Bottom of the lowest band, from local energies, in a hexagonal lattice with space group P3̄

A particle in the infinite continuum has H = −∇² + V, where

V = 2.5 C₁ − 2 C₂
C₁ = cos(x + z) + cos(y − z) + cos(x − y − z)
C₂ = cos(2x − y + z) + cos(x − 2y − z) + cos(x + y − z)

The coordinates are the phases bᵢ·r of the cell's reciprocal basis, so ∇² = ∂x² + ∂x∂y + ∂y² + 1.5∂z², with energies in units of ħ²b₁²/2m. Reciprocal vectors G = (h, j, l) have integer entries, and |G|² = h² + hj + j² + 1.5l². Bound the least energy E₀, which is measured from V's mean.

Bounds are rounded outwards (lower ones down, upper ones up). Percentages come from the printed numbers.

Term by term V ≥ −(2.5×3 + 2×3) = −13.5, and subdividing the cell proves V ≥ v = −11.8. To improve on E₀ ≥ −11.8, write H = (∇ + ∇S)†·(∇ + ∇S) + ε, with S real and periodic. Here ε = V + ∇²S − |∇S|² is the local energy of exp(−S). The first term is nonnegative and annihilates exp(−S), so min ε ≤ E₀ ≤ max ε (Barta).

Build S from C₁ and C₂. Each symmetrized wave C below has −∇²C = tC, so its coefficient in ∇Cᵢ·∇Cⱼ is that in CᵢCⱼ times (tᵢ + tⱼ − t)/2.

wave | t | size at most
C₁ | 2.5 | 3
C₂ | 4.5 | 3
C₃ = cos x + cos y + cos(x − y) | 1 | 3
C₄ = cos(2x − y) + cos(x − 2y) + cos(x + y) | 3 | 3
C₅ = cos 2x + cos 2y + cos(2x − 2y) | 4 | 3
C₆ = cos(3x − 2y) + cos(2x + y) + cos(x − 3y) | 7 | 3
C₇ = cos(x + 2z) + cos(y − 2z) + cos(x − y − 2z) | 7 | 3
C₈ = cos(x − 2z) + cos(y + 2z) + cos(x − y + 2z) | 7 | 3
C₉ = cos 3x + cos 3y + cos(3x − 3y) | 9 | 3
C₁₀ = cos(2x − y − 2z) + cos(x − 2y + 2z) + cos(x + y + 2z) | 9 | 3
C₁₁ = cos(2x + 2z) + cos(2y − 2z) + cos(2x − 2y − 2z) | 10 | 3
C₁₂ = cos(2x − 2z) + cos(2y + 2z) + cos(2x − 2y + 2z) | 10 | 3
C₁₃ = cos(3x − y + 2z) + cos(2x − 3y − 2z) + cos(x + 2y − 2z) | 13 | 3
C₁₄ = cos(4x − 2y + 2z) + cos(2x − 4y − 2z) + cos(2x + 2y − 2z) | 18 | 3

C₁² = 3/2 + C₄ + C₈ + (1/2) C₁₁, so |∇C₁|² = 15/4 + C₄ − C₈ − (5/4) C₁₁
C₁C₂ = (1/2) C₃ + (1/2) C₅ + (1/2) C₆ + (1/2) C₇ + (1/2) C₁₂ + (1/2) C₁₃, so ∇C₁·∇C₂ = (3/2) C₃ + (3/4) C₅ − (3/4) C₁₂ − (3/2) C₁₃
C₂² = 3/2 + C₉ + C₁₀ + (1/2) C₁₄, so |∇C₂|² = 27/4 − (9/4) C₁₄

For S = s₁C₁ + s₂C₂, ε has mean −3.75 s₁² − 6.75 s₂², and its terms include C₁ times 2.5 − 2.5 s₁ and C₂ times −2 − 4.5 s₂.

The coefficients 1 and −4/9 would make ∇²S cancel V. Tuned for a term-by-term estimate, S = −0.44 C₂ gives
ε = −1.3068 + 2.5 C₁ − 0.02 C₂ + 0.4356 C₁₄.
The waves add up to at most 8.867 in size, so E₀ ≥ −10.18.

Tuned for the true minimum, S = 0.4 C₁ − 0.24 C₂ gives
ε = −0.9888 + 1.5 C₁ − 0.92 C₂ + 0.288 C₃ − 0.16 C₄ + 0.144 C₅ + 0.16 C₈ + 0.2 C₁₁ − 0.144 C₁₂ − 0.288 C₁₃ + 0.1296 C₁₄.
Subdivision proves −6.64 ≤ ε ≤ 6.4 everywhere.

Since min ε is concave in S, it can be maximized numerically, and then proved by subdivision. The listed waves join S in order of their terms' sizes in the last ε above. The shortfall is measured from the upper end of −4.911 ≤ E₀ ≤ −4.910, which Ritz's method and a Schur complement give in 496 fully symmetric functions (the ground state is positive, so it has that symmetry).

waves in S | rounded coefficients of C₁, C₂ | E₀ ≥ | relative shortfall | time
C₁ and C₂ | 0.40, −0.24 | −6.62 | 35% | 52 ms
+ C₃, C₁₃ | 0.45, −0.32 | −5.81 | 18% | 0.4 s
+ C₄, C₈, C₁₁ | 0.53, −0.32 | −5.68 | 16% | 0.7 s
+ C₅, C₆, C₇, C₉, C₁₀, C₁₂, C₁₄ | 0.50, −0.31 | −5.29 | 7.7% | 0.7 s
+ 14 more from the previous row's ε | 0.59, −0.23 | −5.05 | 2.9% | 1.3 s

Second-order perturbation theory gives −2.5²×(3/2)/2.5 − 2²×(3/2)/4.5 ≈ −5.083, which is provably too low, by about 3.5% of |E₀|.

Scale V by λ, and compare the first row's bound and relative shortfall with those of the Schur complement on the 9 functions of least t, which lowers λV among the rest to a floor proved afresh for each λ. Barta's bounds use the unrounded coefficients.

λ | E₀ at most | floor of λV | rounded coefficients in S | Barta | Schur
0.25 | −0.3291 | −2.93 | 0.17, −0.089 | −0.927 (182%) | −0.3380 (2.7%)
1 | −4.910 | −11.8 | 0.40, −0.24 | −6.62 (35%) | −7.86 (60%)
4 | −32.3 | −46.9 | 0.83, −0.57 | −35.3 (9.3%) | −48.3 (50%)

Barta's bound is the higher only at λ = 1 and 4.